Five charged spinless bosons on a sphere

Five charged spinless bosons move on a continuous sphere of radius R = 1.5 bohr. In units of R and ħ²/mR², and with angular momenta l, H = Σ½lᵢ² + ΣV over ten pairs, with V = 1.5/r along the chord r. E is the lowest level of symmetry Dᵉ.

Bounds are rounded outwards (lower ones down, upper ones up); a tiny safety margin can shift even round values. Gaps come from the printed numbers.

Shells l = 0, 1, 2, 3, … have energies 0, 1, 3, 6, … This symmetry first occurs in the configuration s³p², and has 1, 1, 1, 2, 1, 4, 4, … multiplets at kinetic energies 2, 3, 4, 5, 6, 7, 8, … So r ≤ 2 gives E ≥ 2 + 10 × 0.75 = 9.5.

In Legendre polynomials 1/r = ΣPₖ and r = 4/3 − (4/5)P₁ − (4/21)P₂ − … By exchange symmetry and angular momentum J, that state and the first of some other symmetries have these numbers of pairs.
pair | J | ⟨1/r⟩ = ⟨P₀⟩ + ⟨P₁⟩ + … | ⟨r⟩ | Dᵉ | P° | F° | Sᵉ
s², symmetric | 0 | 1 | 4/3 | 3 | 6 | 1 | 10
sp, symmetric | 1 | 1 + 1/3 = 4/3 | 16/15 | 6 | 4 | 6 | 0
p², symmetric | 2 | 1 + 0 + 1/25 = 26/25 | 232/175 | 1 | 0 | 3 | 0
For Dᵉ, first order is 2 + 1.5 × (3.0000 + 8.0000 + 1.0400), so E ≤ 20.061. Bazley's V ≥ Π(ΠV⁻¹Π)⁻¹Π, with Π projecting on this configuration, puts 1/⟨r⟩ for ⟨1/r⟩, giving 2 + 1.5 × (2.2500 + 5.6250 + 0.7543) ≈ 14.944, but the untouched levels start at 3, so only that much is proved.

Projecting V + c on all products under a kinetic cut leaves the others above cut − 10c. For example 1/(V + 0.8) ≈ 0.501 − 0.202P₁ − 0.0889P₂ − 0.0490P₃ − … Against Rayleigh–Ritz there, relative to the Coulomb shift 14.2:
cut | multiplets | c | lower | upper | gap | time
5 | 3 | 0 | 5.000 | 17.560 | 88% | 10 ms
8 | 10 | 0 | 8.000 | 16.829 | 62% | 40 ms
12 | 25 | 0 | 12.000 | 16.453 | 31% | 0.14 s
15 | 51 | 0 | 15.000 | 16.323 | 9.3% | 0.28 s
19 | 108 | 0.2 | 15.719 | 16.233 | 3.6% | 0.75 s
25 | 239 | 0.8 | 15.806 | 16.189 | 2.7% | 3.1 s
At the last cut c = 0 would give 15.763. Altogether 15.806 ≤ E ≤ 16.189. In the trial state's main configurations, the projected (and trial) state has weight 0.415 (0.405) in s⁴d, 0.362 (0.326) in s³p², 0.074 (0.087) in s²p²d, 0.082 (0.077) in sp⁴ and 0.010 (0.017) in s²pdf, and its pairs average P₁ ≈ −0.112 (−0.118), P₂ ≈ −0.002 (−0.013) and P₃ ≈ −0.017 (−0.025).

The same method encloses those other symmetries' lowest levels.
symmetry | first in | first order | lowest level | against E
P° | s⁴p | 1 + 1.5 × (6.0000 + 5.3333) ≈ 18.000 | [14.80, 15.25] | 0.556 to 1.389 below
F° | s²p³ | 3 + 1.5 × (1.0000 + 8.0000 + 3.1200) ≈ 21.180 | [16.68, 17.08] | 0.491 to 1.274 above
Sᵉ | s⁵ | 0 + 1.5 × (10.0000) ≈ 15.000 | [12.75, 13.02] | 2.786 to 3.439 below